60 particles with the logarithmic repulsion −ln r in a periodic 2D cell

60 identical classical particles lie in a periodic cell of area 60, which is a square. They and their images interact by v(r) = −ln r, in a uniform neutralizing background. Enclose e₀, the least value of the energy per particle e.

Bounds, including those on the frustration, are rounded outwards (lower ones down, upper ones up). Gaps come from the printed bounds.

The edges are 7.746, 7.746, and the wave exp(2πik·x) with indices (n₁ n₂) has k² = q/60, where q = n₁² + n₂². Take Ewald's split v = s + w with s = ½E₁(πr²), and let a hat denote the Fourier transform. Then e = b + ½ Σ s(r) + ½ Σ m ŵ(k). The first sum is over a particle's partners and images, averaged over particles, and the second over k ≠ 0, with m = |Σ exp(2πik·x)|²/3600. The constant is b = [−ŝ(0) − w(0)]/2 = −0.68048639. Both sums are nonnegative, so e₀ ≥ −0.6805.

A Bravais lattice fits if its reciprocal basis has integer indices with determinant ±60. The best found are:
basis | q | first three r (partners) | ½ Σ s | ½ Σ m ŵ | e, at most
(2 8) (8 2) | 68, 68 | 1.065 (4), 1.095 (2), 1.826 (2) | 0.0089711 | 0.0110440 | −0.6604712
(1 8) (7 −4) | 65, 65 | 1.041 (4), 1.155 (2), 1.732 (2) | 0.009367 | 0.011588 | −0.659531
(7 3) (6 −6) | 58, 72 | 0.983 (2), 1.095 (2), 1.169 (2) | 0.01006 | 0.01255 | −0.65787
(5 6) (5 −6) | 61, 61 | 1.008 (4), 1.291 (2), 1.549 (2) | 0.01068 | 0.01338 | −0.65642
None of 304 numerical descents beats the first.

Following Delsarte and Yudin, move a function g(x) = Σ g_k cos(2πk·x)/60 from the first sum to the second. Both stay nonnegative if g lies below s summed over images and g_k ≥ −ŵ(k), and the bound rises by [g₀ − g(0)]/2. Linear programs find g, and Taylor bounds on boxes prove the inequality. Gaps are relative to the 0.0200 between b and the upper bound. Unused waves have g_k = 0, so their ½ Σ m ŵ is dropped, which is listed for the best trial on the same scale. The relaxed (dual) optimum can give an unused wave an impossible m ≤ −0.002, and the first with k² < 5.5 is named.
q up to | waves | lower bound | gap | dropped | violated | seconds
20 | 68 | −0.6784 | 90% | 55% | m(4 3) = −0.34 | 0.1
40 | 128 | −0.6736 | 66% | 55% | m(5 4) = −0.30 | 0.2
65 | 212 | −0.6718 | 57% | 55% | m(9 1) = −0.034 | 0.2
130 | 420 | −0.660638 | 0.83% | under 0.1% | m(10 6) = −0.15 | 1.0 (second of two passes)
200 | 632 | −0.6604813 | 0.051% | under 0.1% | m(11 9) = −0.024 | 2.4
298 | 948 | −0.6604770 | 0.029% | under 0.1% | m(15 9) = −0.015 | 4.1
So −0.6604770 ≤ e₀ ≤ −0.6604712. The smallest gaps also reflect the solver's tolerance, which tightens from row to row.

Some waves of the best certificate, with m averaged over those related by symmetry (uncertified; 0 means zero within the solvers' tolerance):
indices | number | q | k | ŵ | ŵ + g_k | m, relaxed | m, trial
(1 0) | 4 | 1 | 0.129 | 9.06 | 9.06 | 0 | 0
(1 1) | 4 | 2 | 0.183 | 4.30 | 4.30 | 0 | 0
(2 0) | 4 | 4 | 0.258 | 1.94 | 1.93 | 0 | 0
(7 0) | 4 | 49 | 0.904 | 0.0150 | 0.00457 | 0 | 0
(5 5) | 4 | 50 | 0.913 | 0.0139 | 0.00398 | 0 | 0
(7 1) | 8 | 50 | 0.913 | 0.0139 | 0.00391 | 0 | 0
(6 4) | 8 | 52 | 0.931 | 0.0121 | 0.00283 | 0 | 0
(7 2) | 8 | 53 | 0.940 | 0.0112 | 0.00241 | 0 | 0
(7 3) | 8 | 58 | 0.983 | 0.00790 | 0.00084 | 0 | 0
(6 5) | 8 | 61 | 1.008 | 0.00642 | 0.00021 | 0 | 0
(8 0) | 4 | 64 | 1.033 | 0.00523 | 0 | 0.0045 | 0
(7 4) | 8 | 65 | 1.041 | 0.00489 | 0 | 0.0076 | 0
(8 1) | 8 | 65 | 1.041 | 0.00489 | 0 | 0.0047 | 0
(8 2) | 8 | 68 | 1.065 | 0.00399 | 0 | 0.48 | 0.50
(6 6) | 4 | 72 | 1.095 | 0.00306 | 0 | 0.49 | 0.50
(8 3) | 8 | 73 | 1.103 | 0.00286 | 0 | 0.0093 | 0
(7 5) | 8 | 74 | 1.111 | 0.00268 | 0 | 0.0087 | 0
(8 4) | 8 | 80 | 1.155 | 0.00181 | 0.00023 | 0 | 0
(9 0) | 4 | 81 | 1.162 | 0.00170 | 0.00012 | 0 | 0
(9 1) | 8 | 82 | 1.169 | 0.00159 | 0.00020 | 0 | 0

The infinite triangular crystal has e = −0.66055871. This cell provably frustrates it, by between 8.17×10⁻⁵ and 8.76×10⁻⁵ per particle.